Masses 1, 4 and 4 with charges 2, 1 and 1 in a 3D trap, at coupling 0.2

In the 3D continuum (ħ = 1), with no exchange symmetry imposed,
H = p₁²/2 + p₂²/8 + p₃²/8 + r₁² + r₂²/2 + r₃²/2 + 0.4/r₁₂ + 0.4/r₁₃ + 0.2/r₂₃.
Bound the lowest energy E.

Final and intermediate bounds are rounded outwards (lower ones down, upper ones up), with their coefficients rounded in the safe direction. Gaps come from the printed bounds.

1. No repulsion. Dropping the positive repulsion leaves independent oscillators, so E ≥ (3/2)(√2 + 1/2 + 1/2) ≥ 3.621.

2. Tangents. By convexity in r², g/r ≥ 3g/(2d) − gr²/(2d³):
d = 1.4: 0.4/r₁₂ ≥ 0.4285 − 0.146r₁₂²/2
d = 1.4: 0.4/r₁₃ ≥ 0.4285 − 0.146r₁₃²/2
d = 1.3: 0.2/r₂₃ ≥ 0.2307 − 0.092r₂₃²/2
The potential is then at least 1.0877 + Σ Kᵢⱼrᵢ·rⱼ/2, with K = [1.708, 0.146, 0.146; 0.146, 0.762, 0.092; 0.146, 0.092, 0.762].

3. A sum of squares. For symmetric B and the mass matrix M, Σ ‖(∇ⱼ + (Br)ⱼ)ψ‖²/(2mⱼ) ≥ 0 says that the kinetic energy plus r·BM⁻¹Br/2 is at least (3/2)Σ Bᵢᵢ/mᵢ. B = [1.3, 0.08, 0.08; 0.08, 1.72, 0.1; 0.08, 0.1, 1.72] leaves
K − BM⁻¹B = [0.0148, 0.0056, 0.0056; 0.0056, 0.0135, −0.0004; 0.0056, −0.0004, 0.0135],
which is diagonally dominant, hence nonnegative. Dropping it, E ≥ 1.0877 + (3/2)(1.3 + 1.72/4 + 1.72/4) ≥ 4.327.

4. A Gaussian trial state. In exp(−r·Cr/20), ⟨pᵢ²⟩ = 0.15Cᵢᵢ, and each Cartesian component has the covariance 5C⁻¹. A component of rᵢⱼ has the variance σ² = 5(C⁻¹ᵢᵢ + C⁻¹ⱼⱼ − 2C⁻¹ᵢⱼ), and ⟨1/rᵢⱼ⟩ = √(2/π)/σ. Take C = [13, 1, 1; 1, 17, 1; 1, 1, 17], whose leading minors are 13, 220, 3712, with C⁻¹ = [288, −16, −16; −16, 220, −12; −16, −12, 220]/3712.
Kinetic energy: 0.075(13 + 17/4 + 17/4) = 1.6125
Trap: (15/2)(2·288 + 220 + 220)/3712 ≤ 2.0529
Repulsion: √(1484.8/π)·(0.4/√540 + 0.4/√540 + 0.2/√464) ≤ 0.9503
So E ≤ 1.6125 + 2.0529 + 0.9503 ≤ 4.616.

Result: 4.327 ≤ E ≤ 4.616. The gap is 29.0% of the trial energy's rise above step 1, 0.995.

Second case. With no exchange symmetry imposed,
H = p₁²/2 + p₂²/8 + p₃²/8 + r₁² + r₂²/2 + r₃²/2 + 1/r₁₂ + 1/r₁₃ + 0.5/r₂₃.

1. No repulsion. As in the last case.

2. Tangents. By convexity in r², g/r ≥ 3g/(2d) − gr²/(2d³):
d = 1.6: 1/r₁₂ ≥ 0.9375 − 0.245r₁₂²/2
d = 1.6: 1/r₁₃ ≥ 0.9375 − 0.245r₁₃²/2
d = 1.5: 0.5/r₂₃ ≥ 0.5 − 0.149r₂₃²/2
The potential is then at least 2.375 + Σ Kᵢⱼrᵢ·rⱼ/2, with K = [1.51, 0.245, 0.245; 0.245, 0.606, 0.149; 0.245, 0.149, 0.606].

3. A sum of squares. B = [1.22, 0.15, 0.15; 0.15, 1.51, 0.17; 0.15, 0.17, 1.51] leaves
K − BM⁻¹B = [0.01035, −0.001, −0.001; −0.001, 0.00625, −0.00185; −0.001, −0.00185, 0.00625],
which is diagonally dominant, hence nonnegative. Dropping it, E ≥ 2.375 + (3/2)(1.22 + 1.51/4 + 1.51/4) ≥ 5.337.

4. A Gaussian trial state. Take C = [12, 2, 2; 2, 14, 2; 2, 2, 14], whose leading minors are 12, 164, 2208, with C⁻¹ = [192, −24, −24; −24, 164, −20; −24, −20, 164]/2208.
Kinetic energy: 0.075(12 + 14/4 + 14/4) = 1.425
Trap: (15/2)(2·192 + 164 + 164)/2208 ≤ 2.4185
Repulsion: √(883.2/π)·(1/√404 + 1/√404 + 0.5/√368) ≤ 2.1054
So E ≤ 1.425 + 2.4185 + 2.1054 ≤ 5.949.

Result: 5.337 ≤ E ≤ 5.949. The gap is 26.3% of the trial energy's rise above step 1, 2.328.

Third case. With no exchange symmetry imposed,
H = p₁²/2 + p₂²/8 + p₃²/8 + r₁² + r₂²/2 + r₃²/2 + 2/r₁₂ + 2/r₁₃ + 1/r₂₃.

1. No repulsion. As in the last case.

2. Tangents. By convexity in r², g/r ≥ 3g/(2d) − gr²/(2d³):
d = 1.8: 2/r₁₂ ≥ 1.6666 − 0.343r₁₂²/2
d = 1.8: 2/r₁₃ ≥ 1.6666 − 0.343r₁₃²/2
d = 1.7: 1/r₂₃ ≥ 0.8823 − 0.204r₂₃²/2
The potential is then at least 4.2155 + Σ Kᵢⱼrᵢ·rⱼ/2, with K = [1.314, 0.343, 0.343; 0.343, 0.453, 0.204; 0.343, 0.204, 0.453].

3. A sum of squares. B = [1.13, 0.23, 0.23; 0.23, 1.23, 0.25; 0.23, 0.25, 1.23] leaves
K − BM⁻¹B = [0.01065, −0.002, −0.002; −0.002, 0.00625, −0.00265; −0.002, −0.00265, 0.00625],
which is diagonally dominant, hence nonnegative. Dropping it, E ≥ 4.2155 + (3/2)(1.13 + 1.23/4 + 1.23/4) = 6.833.

4. A Gaussian trial state. Take C = [11, 3, 3; 3, 11, 2; 3, 2, 11], whose leading minors are 11, 112, 1125, with C⁻¹ = [117, −27, −27; −27, 112, −13; −27, −13, 112]/1125.
Kinetic energy: 0.075(11 + 11/4 + 11/4) = 1.2375
Trap: (15/2)(2·117 + 112 + 112)/1125 ≤ 3.0534
Repulsion: √(450/π)·(2/√283 + 2/√283 + 1/√250) ≤ 3.6027
So E ≤ 1.2375 + 3.0534 + 3.6027 ≤ 7.894.

Result: 6.833 ≤ E ≤ 7.894. The gap is 24.8% of the trial energy's rise above step 1, 4.273.